Two-electron density-matrix bounds for OF, (9e, 6o)

The bond length is set to 1.32 Å. H is the Coulomb Hamiltonian of 9 electrons in the 6 natural orbitals of a ²B₂ CASSCF/cc-pVDZ solution, with 4 inner orbitals (4 a₁) kept full. This finite model is defined by its integrals in double precision, and its lower bounds say nothing about the continuum.

Orbitals (C2v labels; main atomic weights):
1 (b₁): π; F 2p 77%, O 2p 23%
2 (b₁): π*; O 2p 77%, F 2p 23%
3 (b₂): F 2pπ
4 (a₁): σ; F 2p 58%, O 2p 41%
5 (b₂): O 2pπ
6 (a₁): σ*; O 2p 52%, F 2p 35%

The determinant Φ with occupations |222210⟩ and unpaired spins up lies at −174.1244 hartree. E is H's lowest doublet eigenvalue, in millihartree (mEh) from there, and −E will be called the correlation energy. How closely does each positivity condition bound E, and what does it forbid?

Energy bounds are rounded outwards (lower ones down, upper ones up). The gaps and percentages that follow come from the printed numbers, and are rounded up where marked ≤ and down where marked ≥.

⟨H⟩ is linear in the one- and two-electron density matrices (the moments), so its minimum under conditions that every state obeys is a lower bound, here certified in interval arithmetic. The minimizing moments are called the optimum. With annihilators a, occupations n = a†a and their total N, ⟨B†B⟩ ≥ 0 for any linear combination B of monomials aa (D), a†a† (Q) or a†a (G). For aaa (T1) or a†aa (T2), the three-electron terms cancel in ⟨B†B + BB†⟩ ≥ 0. With S_z = S = 1/2, the sum rules are ⟨X(N↑ − 5)⟩ = ⟨X(N↓ − 4)⟩ = ⟨XS₊⟩ = 0 for X = 1 or a†a. They fix 10 ↑↑, 20 ↑↓ and 6 ↓↓ electron pairs, and 0, 2 and 1 hole pairs. The 276 distinct moments fill blocks of these sizes.
operators | A₁ | A₂ | B₁ | B₂
D, Q, ΔS_z = 0 | 12 | 8 | 8 | 8
D, Q, ΔS_z = ±1 | 3 | 4 | 4 | 4
G, ΔS_z = 0 | 24 | 16 | 16 | 16
G, ΔS_z = ±1 | 12 | 8 | 8 | 8
T1, ΔS_z = ±1/2 | 22 | 24 | 22 | 22
T1, ΔS_z = ±3/2 | 4 | 8 | 4 | 4
T2, ΔS_z = ±1/2 | 78 | 72 | 78 | 78
T2, ΔS_z = ±3/2 | 22 | 24 | 22 | 22

H couples Φ by V = 258 mEh to a function with occupations |222012⟩ that lies Δ = 1445 above it, so those two alone reach about Δ/2 − √(V² + Δ²/4) = −45. Full CI (18 ²B₂ functions) gives a state Ψ with the leading weights |222210⟩ 0.957, |222012⟩ 0.024, |221121⟩ 0.014, |222111⟩ 0.0016, |221022⟩ 0.0013, |202212⟩ 0.0011 and occupations 2.000, 1.998, 1.984, 1.934, 1.015, 0.070. Ψ proves E ≤ −65.8470 and is numerically exact, so a lower bound's gap to that is its own slack. Among cheaper upper bounds, CISD (13 functions) gives −63.4, with excitations counted by orbital occupations.

In the ladder, Pauli caps each spin orbital at one electron. An eigenvalue is the least value of a condition's mean square over B with coefficients of norm 1, and the last column has those below −10⁻⁵ of the next two conditions, at each optimum.
conditions | E ≥ | gap | gap over −E | seconds | eigenvalues
D | −6432 | 6366.153 | 9668% | 0.05 | Q −3.2, G −13
D+Pauli | −6375 | 6309.153 | 9582% | 0.04 | Q −1.0, G −6.2
DQ | −152.7 | 86.853 | 132% | 0.08 | G −0.18, T1 −0.18
DG | −87.0 | 21.153 | 32% | 0.1 | Q −0.059, T1 −0.022
DQG | −67.031 | 1.184 | 1.8% | 0.2 | T1 −0.0011, T2 −0.0025
DQG+T1 | −66.791 | 0.944 | 1.4% | 0.3 | T2 −0.0012
DQG+T2 | −65.8472 | 0.0002 | ≤ 0.00031% | 1.1 | –
DQG+T1+T2 | −65.8471 | 0.0001 | ≤ 0.00016% | 1 | –

D alone lets orbital 5 [O 2pπ] hold 3.63 electrons, and Pauli closes 0.9% of the D gap.

The D+Pauli optimum violates Q, for example on orbitals 1 [π] and 2 [π*]. For B = a†₁↓a†₂↓, B†B = (1−n₁↓)(1−n₂↓) = 1 − n₁↓ − n₂↓ + n₁↓n₂↓ has the rounded mean 0.000 in Ψ, but −0.842 in that optimum. In all, Q closes 99% of the D+Pauli gap. Imposing this inequality alone gains next to nothing. All of Q on these 2 orbitals gives E ≥ −6308, or 1.1% of the gain from Q.

The DQ optimum violates G, for example on orbitals 3 [F 2pπ], 4 [σ], 5 [O 2pπ] and 6 [σ*]. Take B₁ = a†₆↑a₄↑, B₂ = a†₅↓a₃↓ and B₃ = a†₄↓a₆↓.
rounded mean of | Ψ | DQ
B₁†B₁ = n₄↑(1−n₆↑) = n₄↑ − n₄↑n₆↑ | 0.963 | 0.917
B₂†B₂ = n₃↓(1−n₅↓) = n₃↓ − n₃↓n₅↓ | 0.983 | 0.865
B₃†B₃ = (1−n₄↓)n₆↓ = n₆↓ − n₄↓n₆↓ | 0.031 | 0.080
B₁†B₂ = a†₄↑a₆↑a†₅↓a₃↓ = −a†₄↑a†₅↓a₆↑a₃↓ | 0.012 | 0.010
B₁†B₃ = a†₄↑a₆↑a†₄↓a₆↓ = a†₄↑a†₄↓a₆↓a₆↑ | −0.152 | −0.270
B₂†B₃ = a†₃↓a₅↓a†₄↓a₆↓ = a†₃↓a†₄↓a₆↓a₅↓ | −0.072 | −0.256
For B = B₁ + B₂ + 3B₃, the last column gives ⟨B†B⟩ = 0.917 + 0.865 + 9×0.080 + 2×0.010 − 6×0.270 − 6×0.256 = −0.634, against 0.905 in Ψ. In all, G closes 99% of the DQ gap. Imposing this 3×3 block alone gives E ≥ −149.0, or 4.3% of the gain from G. All of G on these 4 orbitals gives E ≥ −148.5, or 4.9% of that gain.

The DG optimum violates Q, for example on orbitals 1 [π], 2 [π*], 3 [F 2pπ] and 5 [O 2pπ]. Take B₁ = a†₂↓a†₅↓ and B₂ = a†₁↓a†₃↓.
rounded mean of | Ψ | DG
B₁†B₁ = (1−n₂↓)(1−n₅↓) = 1 − n₂↓ − n₅↓ + n₂↓n₅↓ | 0.001 | 0.033
B₂†B₂ = (1−n₁↓)(1−n₃↓) = 1 − n₁↓ − n₃↓ + n₁↓n₃↓ | 0.000 | 0.007
B₁†B₂ = a₅↓a₂↓a†₁↓a†₃↓ = a†₁↓a†₃↓a₅↓a₂↓ | 0.000 | −0.054
In the last column the cross term's size exceeds the Cauchy–Schwarz limit √(0.033×0.007) = 0.015. For B = B₁ + B₂, ⟨B†B⟩ = 0.033 + 0.007 − 2×0.054 = −0.068, against 0.001 in Ψ. In all, Q closes 94% of the DG gap. Imposing this 2×2 block alone gives E ≥ −85.84, or 5.8% of the gain from Q. All of Q on these 4 orbitals gives E ≥ −74.87, or 61% of that gain.

The DQG optimum violates T1, for example on orbitals 2 [π*], 4 [σ] and 6 [σ*]. Take B₁ = a₄↓a₂↓a₂↑ and B₂ = a₆↓a₆↑a₄↓ (braces are anticommutators).
rounded mean of | Ψ | DQG
{B₁†, B₁} = n₂↑n₂↓n₄↓ + (1−n₂↑)(1−n₂↓)(1−n₄↓) = 1 − n₂↑ − n₂↓ − n₄↓ + n₂↑n₂↓ + n₂↑n₄↓ + n₂↓n₄↓ | 0.96643 | 0.93221
{B₂†, B₂} = n₄↓n₆↑n₆↓ + (1−n₄↓)(1−n₆↑)(1−n₆↓) | 0.00164 | 0.00127
{B₁†, B₂} = [n₄↓ + (1−n₄↓)]a†₂↑a†₂↓a₆↓a₆↑ = a†₂↑a†₂↓a₆↓a₆↑ | −0.03170 | −0.03687
In the last column the cross term's size exceeds the Cauchy–Schwarz limit √(0.93221×0.00127) = 0.03441. For B = B₁ + 21B₂, ⟨B†B + BB†⟩ = 0.93221 + 441×0.00127 − 42×0.03687 = −0.05626, against 0.35827 in Ψ. In all, T1 closes 20% of the DQG gap. Imposing this 2×2 block alone gives E ≥ −67.027, or 1.7% of the gain from T1. All of T1 on these 3 orbitals gives E ≥ −67.026, or 2.1% of that gain.

The DQG optimum violates T2, for example on orbitals 4 [σ], 5 [O 2pπ] and 6 [σ*]. Take B₁ = a†₅↑a₆↓a₅↓ and B₂ = a†₆↑a₆↓a₄↓.
rounded mean of | Ψ | DQG
{B₁†, B₁} = (1−n₅↑)n₅↓n₆↓ + n₅↑(1−n₅↓)(1−n₆↓) = n₅↑ − n₅↑n₅↓ − n₅↑n₆↓ + n₅↓n₆↓ | 0.9578 | 0.9223
{B₂†, B₂} = n₄↓(1−n₆↑)n₆↓ + (1−n₄↓)n₆↑(1−n₆↓) | 0.0012 | 0.0003
{B₁†, B₂} = −[n₆↓ + (1−n₆↓)]a†₅↓a†₆↑a₅↑a₄↓ = −a†₅↓a†₆↑a₅↑a₄↓ | 0.0312 | 0.0294
In the last column the cross term's size exceeds the Cauchy–Schwarz limit √(0.9223×0.0003) = 0.0166. For B = B₁ − 21B₂, ⟨B†B + BB†⟩ = 0.9223 + 441×0.0003 − 42×0.0294 = −0.1802, against 0.1766 in Ψ. In all, T2 closes 99.98% of the DQG gap. Imposing this 2×2 block alone gives E ≥ −66.949, or 6.9% of the gain from T2. All of T2 on these 3 orbitals gives E ≥ −66.940, or 7.7% of that gain.

The DQG+T1 optimum violates T2, for example on orbitals 1 [π] and 2 [π*]. For B = a†₂↑a₂↓a₁↓, {B†, B} = n₁↓(1−n₂↑)n₂↓ + (1−n₁↓)n₂↑(1−n₂↓) = n₂↑ − n₁↓n₂↑ + n₁↓n₂↓ − n₂↑n₂↓ has the rounded mean 0.0000 in Ψ, but −0.0002 in that optimum. In all, T2 closes 99.99% of the DQG+T1 gap. Imposing this inequality alone gives E ≥ −66.782, or 1.0% of the gain from T2. All of T2 on these 2 orbitals gives E ≥ −66.779, or 1.3% of that gain.

The optima's moments, here and above, are uncertified. In this selection, n with no arrow counts both spins, and S is an orbital's spin.
rounded mean of | Ψ | DQG+T1+T2 | DQG+T1 | DQG | DQ
n₁ | 2.000 | 2.000 | 1.998 | 1.998 | 1.999
n₂ | 1.998 | 1.998 | 1.966 | 1.962 | 1.981
n₃ | 1.984 | 1.984 | 1.983 | 1.983 | 1.883
n₄ | 1.934 | 1.934 | 1.932 | 1.932 | 1.841
n₅ | 1.015 | 1.015 | 1.048 | 1.052 | 1.134
n₆ | 0.070 | 0.070 | 0.072 | 0.073 | 0.162
a†₆↑a†₆↓a₄↓a₄↑ | −0.152 | −0.152 | −0.154 | −0.154 | −0.270
a†₆↑a†₆↓a₂↓a₂↑ | −0.032 | −0.032 | −0.035 | −0.037 | −0.053
a†₆↑a†₆↓a₃↓a₃↑ | −0.017 | −0.017 | −0.017 | −0.018 | −0.014
S₄·S₆ | −0.010 | −0.010 | −0.010 | −0.010 | 0.000

So −65.8471 ≤ E ≤ −65.8470. CISD provably holds at least 63.4/67.031 ≥ 94.5% of the correlation energy by DQG, and 63.4/65.8471 ≥ 96.2% by DQG+T1+T2.